Ground-state bootstrap of four planar rotors with cosine coupling

The angles φⱼ have period 2π, and nⱼ = −i ∂/∂φⱼ has no cut-off. H = n₁² + n₂² + n₃² + n₄² + V, with
  V = −2 cos φ₁ − 2 cos φ₂ − 2 cos φ₃ − 2 cos φ₄ − cos(φ₁ − φ₃) − cos(φ₂ − φ₄) − cos(φ₃ − φ₄).
Bound the ground energy E₀ on both sides.

Bounds are rounded outwards (lower ones down, upper ones up). Gaps and growth factors come from the printed numbers.

The ground state is invariant under (φ₁, φ₂, φ₃, φ₄) → (−φ₁, −φ₂, −φ₃, −φ₄) and (φ₁, φ₂, φ₃, φ₄) → (φ₂, φ₁, φ₄, φ₃). For an angle θ, write i[H, θ] = 2κm with [θ, m] = i, and V′ = i[m, V]. The stationarity of m sin tθ is the recursion 2κt⟨m cos tθ m⟩ = ⟨V′ sin tθ⟩ − ½κt³⟨cos tθ⟩. For instance, at t = 1:
  θ = φ₁: κ = 1, m = n₁, V′ = 2 sin φ₁ + sin(φ₁ − φ₃)
    ⟨m cos θ m⟩ = 0.5 − 0.25⟨cos φ₁⟩ + 0.25⟨cos φ₃⟩ − 0.5⟨cos 2φ₁⟩ − 0.25⟨cos(2φ₁ − φ₃)⟩
  θ = φ₁ − φ₃: κ = 2, m = 0.5n₁ − 0.5n₃, V′ = sin φ₁ − sin φ₃ + sin(φ₁ − φ₃) − 0.5 sin(φ₃ − φ₄)
    ⟨m cos θ m⟩ = (2 + 2⟨cos φ₁⟩ + 2⟨cos φ₃⟩ + ⟨cos(φ₁ − φ₄)⟩ − 4⟨cos(φ₁ − φ₃)⟩ − 2⟨cos(2φ₁ − φ₃)⟩ − 2⟨cos(φ₁ − 2φ₃)⟩ − 2⟨cos(2φ₁ − 2φ₃)⟩ − ⟨cos(φ₁ − 2φ₃ + φ₄)⟩)/16
  θ = φ₃: κ = 1, m = n₃, V′ = 2 sin φ₃ − sin(φ₁ − φ₃) + sin(φ₃ − φ₄)
    ⟨m cos θ m⟩ = 0.5 + 0.25⟨cos φ₁⟩ − 0.25⟨cos φ₃⟩ + 0.25⟨cos φ₄⟩ − 0.5⟨cos 2φ₃⟩ − 0.25⟨cos(φ₁ − 2φ₃)⟩ − 0.25⟨cos(2φ₃ − φ₄)⟩

For a real periodic F, H is the local energy ε = (H exp F)/exp F plus a positive form in the operators ∂ⱼ − ∂ⱼF. Take
  F = 0.9 cos φ₁ + 0.9 cos φ₂ + 0.9 cos φ₃ + 0.9 cos φ₄ + 0.2 cos(φ₁ − φ₃) + 0.2 cos(φ₂ − φ₄) + 0.2 cos(φ₃ − φ₄)
  ∂₁F = −0.9 sin φ₁ − 0.2 sin(φ₁ − φ₃)
  ∂₂F = −0.9 sin φ₂ − 0.2 sin(φ₂ − φ₄)
  ∂₃F = −0.9 sin φ₃ + 0.2 sin(φ₁ − φ₃) − 0.2 sin(φ₃ − φ₄)
  ∂₄F = −0.9 sin φ₄ + 0.2 sin(φ₂ − φ₄) + 0.2 sin(φ₃ − φ₄)
  ε = −1.74 − 1.28 cos φ₁ − 1.28 cos φ₂ − 1.46 cos φ₃ − 1.46 cos φ₄ + 0.405 cos 2φ₁ − 0.04 cos(φ₁ − φ₄) − 0.6 cos(φ₁ − φ₃) + 0.405 cos 2φ₂ − 0.6 cos(φ₂ − φ₄) − 0.04 cos(φ₂ − φ₃) + 0.405 cos 2φ₃ − 0.6 cos(φ₃ − φ₄) + 0.405 cos 2φ₄ + 0.18 cos(2φ₁ − φ₃) + 0.18 cos(φ₁ − 2φ₃) + 0.18 cos(2φ₂ − φ₄) + 0.18 cos(φ₂ − 2φ₄) + 0.18 cos(2φ₃ − φ₄) + 0.18 cos(φ₃ − 2φ₄) + 0.04 cos(2φ₁ − 2φ₃) + 0.04 cos(φ₁ − 2φ₃ + φ₄) + 0.04 cos(2φ₂ − 2φ₄) + 0.04 cos(φ₂ + φ₃ − 2φ₄) + 0.04 cos(2φ₃ − 2φ₄)
A sum of squares proves ε ≥ −6.81, so E₀ ≥ −6.81.

At level L, an operator O combines products of up to L of V's exponentials, and of up to L − 1 with one nⱼ. Every state has ⟨O†O⟩ ≥ 0, and the ground state is stationary and has ⟨O†[H, O]⟩ ≥ 0 too. The least and greatest ⟨H⟩ that they allow bound E₀, by exactly checked semidefinite duals. The gap is from the lower bound to the best trial energy, relative to the zero-point energy, E₀ − min V ≈ 4.85.

L | operators | lower, from ⟨O†O⟩ alone | lower | upper | gap | seconds
1 | 19 | −6.62 | −6.54 | none | 0.080 | 0.2
2 | 147 | −6.188 | −6.1617 | −5.05 | 0.0016 | 83

Trial states give E₀ ≤ −6.097 (a product state) and E₀ ≤ −6.1539 (all |nⱼ| ≤ 6). With constraints left out at level 2:

restriction | lower | distance from the best trial energy grows by
only multiples of one term's angle | −6.1635 | ×1.2
no new operator uses φ₃ or φ₄ | −6.178 | ×3.1
no new operator uses φ₃ − φ₄ | −6.1626 | ×1.1

The constraints bound other means too. The last two columns are uncertified.

mean of | certified at level 2, with ⟨H⟩ ≤ the trial energy | an optimum of ⟨O†O⟩ ≥ 0 at level 1 | product state
cos(φ₁ − φ₃) | [0.6692, 0.6760] | 0.68 | 0.64
cos(φ₃ − φ₄) | [0.6809, 0.6885] | 0.69 | 0.66

Second-order perturbation theory gives −8.75, which is provably too low. The harmonic approximation min V + ½Σω, with min V ≈ −11 and ω ≈ 2, 2.27, 2.83, 3.29, gives −5.805, which is provably too high.